Casimir bounds for Ni₅Cr₅Cu₅ as a ring of 5 diamonds

Sites 1, 4, 7, 10, 13 are Ni²⁺ (s = 1); sites 2, 5, 8, 12, 15 are Cr³⁺ (s = 3/2); sites 3, 6, 9, 11, 14 are Cu²⁺ (s = 1/2). H = Σ J Sᵢ·Sⱼ over 25 bonds (model values, cm⁻¹):
J = 40 on 1–3, 1–14, 3–4, 4–6, 6–7, 7–9, 9–10, 10–11, 11–13, 13–14
J = 20 on 1–2, 1–15, 2–3, 2–4, 4–5, 5–6, 5–7, 7–8, 8–9, 8–10, 10–12, 11–12, 12–13, 13–15, 14–15
Bound E₀, the lowest of its 7,962,624 energies, by splitting H into solvable pieces.

Bounds, including those in the coupled state's steps, are rounded outwards (lower ones down, upper ones up). Gaps, the slack and its shares come from the printed numbers.

If H is a sum of pieces, E₀ is at least the sum of their lowest eigenvalues. S(A) sums the spins on the sites A, so S(A)² = Σ s(s+1) + 2Σ Sᵢ·Sⱼ. Two such spins of sizes a and b, coupled to c (written a ⊗ b → c), have S(A)·S(B) = [c(c+1) − a(a+1) − b(b+1)]/2. Images are under the 10 symmetries generated by (2 15)(3 14)(4 13)(5 12)(6 11)(7 10) and (1 4)(5 15)(6 14)(7 13)(8 12)(9 11).

Minimizing each bond, E₀ ≥ −10×20×1×(3/2 + 1) − 10×40×(1/2)×(1 + 1) − 5×20×(1/2)×(3/2 + 1) = −1025. That would need S₁·S(2,3,14,15) = −2×2.5 − 2×1 = −7, below its minimum −5.

A star is a site with some of its neighbours. A linear program shares the couplings among stars:
  20 S₁·S(2,3,14,15) ≥ −20×1×(4 + 1) = −100 [5 images]
  20 S₃·S(1,2,4) ≥ −20×(1/2)×(7/2 + 1) = −45; likewise S₆·S(4,5,7), S₉·S(7,8,10), S₁₁·S(10,12,13) and S₁₄·S(1,13,15)
Pairs in several pieces get their full J: 2×20 = 40 on 1–3 (and pairs equivalent by symmetry). So E₀ ≥ −5×100 − 5×45 = −725. Triangles such as S(1,2,3)² gain nothing. Bicliques such as S(1,4)·S(2,3) gain nothing.

S(A)², S(B)² and S(A)·S(B) commute, so mixed pieces are solvable too, bonded or not:
  16 S₁·S(2,3,14,15) + 2 S(2,3,14,15)² is least at 1 ⊗ 4 → 3: 16×(−5) + 2×20 = −40 [5 images]
  12 S₃·S(1,2,4) + 2 S(1,2,4)² is least at 1/2 ⊗ 3/2 → 1: 12×(−1.25) + 2×3.75 = −7.5 [5 images]
  12 S₃·S(1,4) − 2 S(1,4)² is least at 1/2 ⊗ 2 → 3/2: 12×(−1.5) − 2×6 = −30 [5 images]
  −4 S₂·S₅ ≥ −4×(3/2)×(3/2) = −9; likewise S₂·S₁₅, S₅·S₈, S₈·S₁₂ and S₁₂·S₁₅
  −4 S₂·S₆ ≥ −4×(3/2)×(1/2) = −3; likewise S₂·S₁₄, S₃·S₅, S₃·S₁₅, S₅·S₉, S₆·S₈, S₈·S₁₁, S₉·S₁₂, S₁₁·S₁₅ and S₁₂·S₁₄
  −4 S₃·S₆ ≥ −4×(1/2)×(1/2) = −1; likewise S₃·S₁₄, S₆·S₉, S₉·S₁₁ and S₁₁·S₁₄
Pairs in several pieces get their full J: 16 + 4 = 20 on 1–2; 16 + 2×12 = 40 on 1–3; 4 − 4 = 0 on 1–4, 2–5, 2–6, 3–6; 12 + 2×4 = 20 on 2–3 (and pairs equivalent by symmetry). Subtract the squares' s(s+1) terms, 30×3.75 + 20×0.75 = 127.5. So E₀ ≥ −5×40 − 5×7.5 − 5×30 − 5×9 − 10×3 − 5×1 − 127.5 = −595.

Any state's mean energy bounds E₀ from above. A collinear state with 2, 3, 5, 6, 8, 9, 11, 12, 14, 15 down frustrates 2–3, 5–6, 8–9, 11–12, 14–15 and gives −10×30 − 10×20 + 5×15 = −425. In a coupled state Sᵢ acts as gᵢS(A) (projection theorem), with g = 1 at first. Joining A to B adds the energy K times the product S(A)·S(B), where K = Σ J gᵢgⱼ over the bonds between them:
  Align S(2,3,14,15) to 4: g = 1/8 for s = 1/2 and 3/8 for s = 3/2, inner bonds 2×20×0.75 = 30.
  Align S(4,7) to 2: g = 1/2.
  Align S(8,9,11,12) to 4: g = 1/8 for s = 1/2 and 3/8 for s = 3/2, inner bonds 2×20×0.75 = 30.
  S₁ with S(2,3,14,15), 1 ⊗ 4 → 3: product (12 − 2 − 20)/2 = −5, K = 2×20×(3/8) + 2×40×(1/8) = 25, energy −125; g scales by (2 − 5)/12 = −1/4 and 5/4.
  S(8,9,11,12) with S₁₀, 4 ⊗ 1 → 3: product (12 − 20 − 2)/2 = −5, K = 2×20×(3/8) + 2×40×(1/8) = 25, energy −125; g scales by (20 − 5)/12 = 5/4 and −1/4.
  S(4,7) with S₆, 2 ⊗ 1/2 → 3/2: product (3.75 − 6 − 0.75)/2 = −1.5, K = 2×40×(1/2) = 40, energy −60; g scales by (6 − 1.5)/3.75 = 6/5 and −1/5.
  S(1,2,3,14,15) with S(8…12), 3 ⊗ 3 → 6: product (42 − 12 − 12)/2 = 9, K = 0, energy 0; g scales by 1/2 and 1/2.
  S(1,2,3,8…12,14,15) with S₁₃, 6 ⊗ 1 → 5: product (30 − 42 − 2)/2 = −7, K = 2×40×(5/64) + 2×20×(15/64) = 15.625, energy −109.375; g scales by (42 − 7)/30 = 7/6 and −1/6.
  S(1,2,3,8…15) with S₅, 5 ⊗ 3/2 → 13/2: product (48.75 − 30 − 3.75)/2 = 7.5, K = 0, energy 0; g scales by (30 + 7.5)/48.75 = 10/13 and 3/13.
  S(1,2,3,5,8…15) with S(4,6,7), 13/2 ⊗ 3/2 → 5: product (30 − 48.75 − 3.75)/2 = −11.25, K = 2×20×(175/832)×(3/5) + 2×40×(175/2496)×(3/5) + 2×20×(3/13)×(3/5) + 20×(−1/5)×(3/13) = 1355/104, energy < −146.57.
So E₀ ≤ 2×30 − 2×125 − 60 − 109.375 − 146.57 < −505.94, with S = 5.

method | certified E₀ | relative gap to −546.49
25 bonds | ≥ −1025.00 | 88%
+ 95 stars | ≥ −725.00 | 33%
+ 10 triangles | ≥ −725.00 | 33%
+ 5 bicliques | ≥ −725.00 | 33%
35 pieces as above | ≥ −595.00 | 8.9%
SDP, ⟨O†O⟩ ≥ 0 for O linear in the spins (15 moments, <0.1 s) | ≥ −869.92 | 59%
SDP, O quadratic (561 moments, 0.9 s) | ≥ −550.72 | 0.77%
collinear | ≤ −425.00 | 22%
coupled | ≤ −505.94 | 7.4%
matrix-product state (80 multiplets kept, S = 5, 2 s) | ≤ −546.49 | 0

Uncertified ⟨Sᵢ·Sⱼ⟩, averaged over images, in the matrix-product state (coupled state in brackets): −1.71 (−1.67) on 1–2, −0.69 (−0.60) on 1–3, 0.71 (0.70) on 2–3. The last split's slack, −546.49 + 595 = 48.51, divides among its pieces by how far their means in that state (from unrounded correlations) exceed their minima:
piece | mean | minimum | share with images
12 S₃·S(1,2,4) + 2 S(1,2,4)² | −2.84 | −7.5 | 48%
12 S₃·S(1,4) − 2 S(1,4)² | −27.8 | −30 | 23%
16 S₁·S(2,3,14,15) + 2 S(2,3,14,15)² | −38.7 | −40 | 13%
−4 S₂·S₆ | −2.55 | −3 | 9%
−4 S₂·S₅ | −8.52 | −9 | 5%
−4 S₃·S₆ | −0.83 | −1 | 2%